Exactly solvable pieces for the spin-5/2 Heisenberg model on a 1/4-depleted simple cubic lattice, J = (1/4, 1)

Spins 5/2 sit on an infinite simple cubic lattice with 1/4 of its sites removed. Its 3D cell has three sites (A1, A2, B), and B(1,0,0) is B shifted by (1,0,0) cells. Each cell's six bonds form two symmetry classes:
class 1, J₁ = 1/4: A1–B, A1–B(1,0,0), A2–B, A2–B(1,0,0) (making one-dimensional strands)
class 2, J₂ = 1: A1–A2(0,1,0), A1–A2(0,0,1) (making chains)
H = Σ J Sᵢ·Sⱼ counts each bond once, with ħ = 1. Bound the ground-state energy per site, e.

Decimal bounds are rounded outwards (lower ones down, upper ones up). Gaps and percentages come from the printed numbers.

Let cₖ be the mean of ⟨S·S⟩ over class k. The classes have 4/3 and 2/3 bonds per site, so e = (1/3)c₁ + (2/3)c₂. An operator inequality on a small piece, averaged over its symmetry copies, constrains c₁ and c₂ in any state. Minimizing e under such constraints gives a lower bound. A piece's sites are numbered as listed, and a sum of spins shares its letter with its quantum number.

Single bonds allow −35/4 ≤ c₁, c₂ ≤ 25/4, so e ≥ −35/4, with the optimum c = (−35/4, −35/4).

Stars.
(a) On the three-arm star {A1, B, A2(0,1,0), A2(0,0,1)}, K = S₂+S₃+S₄ and T = S₁+K give S₁·K = (1/2)T(T+1) − (1/2)K(K+1) − 35/8, with minimum −85/4 at (K, T) = (15/2, 5) (next −75/4 at (13/2, 4), then −65/4 at (11/2, 3)). Its bonds 1–2 (class 1) and 1–3, 1–4 (class 2) give c₁ + 2c₂ ≥ −85/4, which the last optimum's −105/4 violates.
By (a), e = (1/3)(c₁ + 2c₂) ≥ −85/12, now at c = (−25/4, −15/2).

Complete multipartite pieces.
(b) On the square {A1, A2, B, B(1,0,0)} (opposite corners first), K = S₁+S₂, L = S₃+S₄ and T = K+L give K·L = (1/2)T(T+1) − (1/2)L(L+1) − (1/2)K(K+1), with minimum −30 at (K, L, T) = (5, 5, 0) (next −29 at (5, 5, 1)). Its four bonds of class 1 give 4c₁ ≥ −30, which the last optimum's −25 satisfies.
They gain nothing, as c = (−25/4, −15/2) still satisfies the one inequality kept for these pieces.

Trial states give upper bounds.
Put B down and A1 and A2 up, reversing with each step along the second or third axis. Then 4 of 4 and 2 of 2 bonds are antiparallel, so c = (−25/4, −25/4) and e ≤ −25/4 = −6.25.
On each antiparallel bond of class 2, with i up and j down, now apply exp(−2iθ SˣᵢSʸⱼ), and write s = sin θ, u = cos θ. These gates commute, and a partner of spin S shortens a site's mean spin by u^(2S). Summing 2S over a site's partners gives m = 10 (A1, A2) and 0 (B). With g = uᵐ⁻¹, a gated bond's ⟨S·S⟩ is multiplied by gᵢgⱼ + s(gᵢ + gⱼ), and any other's by u^(2S) for each partner that its ends don't share:
  c₁ = −(25/4)u¹⁰
  c₂ = −(25/4)u¹⁸ − (25/2)su⁹
At s = 0.08, c ≈ (−6.0525, −6.8706) and e ≤ −6.5979.

Each row keeps the pieces above it, except in the last column. Gaps run from the exact fractions above to the −6.5979 of the gated state, relative to its magnitude.
pieces added | inequalities kept for these pieces (the strongest for each left side) | e ≥ | gap | e ≥ from these and single bonds
single bonds | 4 | −8.7500 | 33% | −8.7500
stars | 5 | −7.0834 | 7.4% | −7.0834
complete multipartite pieces | 1 | −7.0834 | 7.4% | −8.3334
The last column also rests on:
  for complete multipartite pieces, e = (2/3)c₂ + (1/12)(4c₁) ≥ −35/6 − 5/2 = −25/3
Of the inequalities kept in all rows together, four aren't printed above, as no bound in the table needs them.

So −7.0834 ≤ e ≤ −6.5979. With e ≤ −6.5979, the inequalities above force −7.500 ≤ c₁ ≤ −2.293; c₂ ≤ −6.146.

Varying J₁ alone also uses:
  2c₂ ≥ −15, from equal weights on the two-arm star {A1, A2(0,1,0), A2(0,0,1)}
  4c₁ ≥ −55/2, from equal weights on the four-arm star {B, A1, A2, A1(−1,0,0), A2(−1,0,0)}
  2c₁ + 2c₂ ≥ −55/2, from equal weights on the four-arm star {A1, B, A2(0,1,0), A2(0,0,1), B(1,0,0)}
The bound is then a broken line:
J₁ | optimal c | e ≥
0 to 1/2 | (−25/4, −15/2) | −5 − (25/3)J₁
1/2 to 2 | (−55/8, −55/8) | −55/12 − (55/6)J₁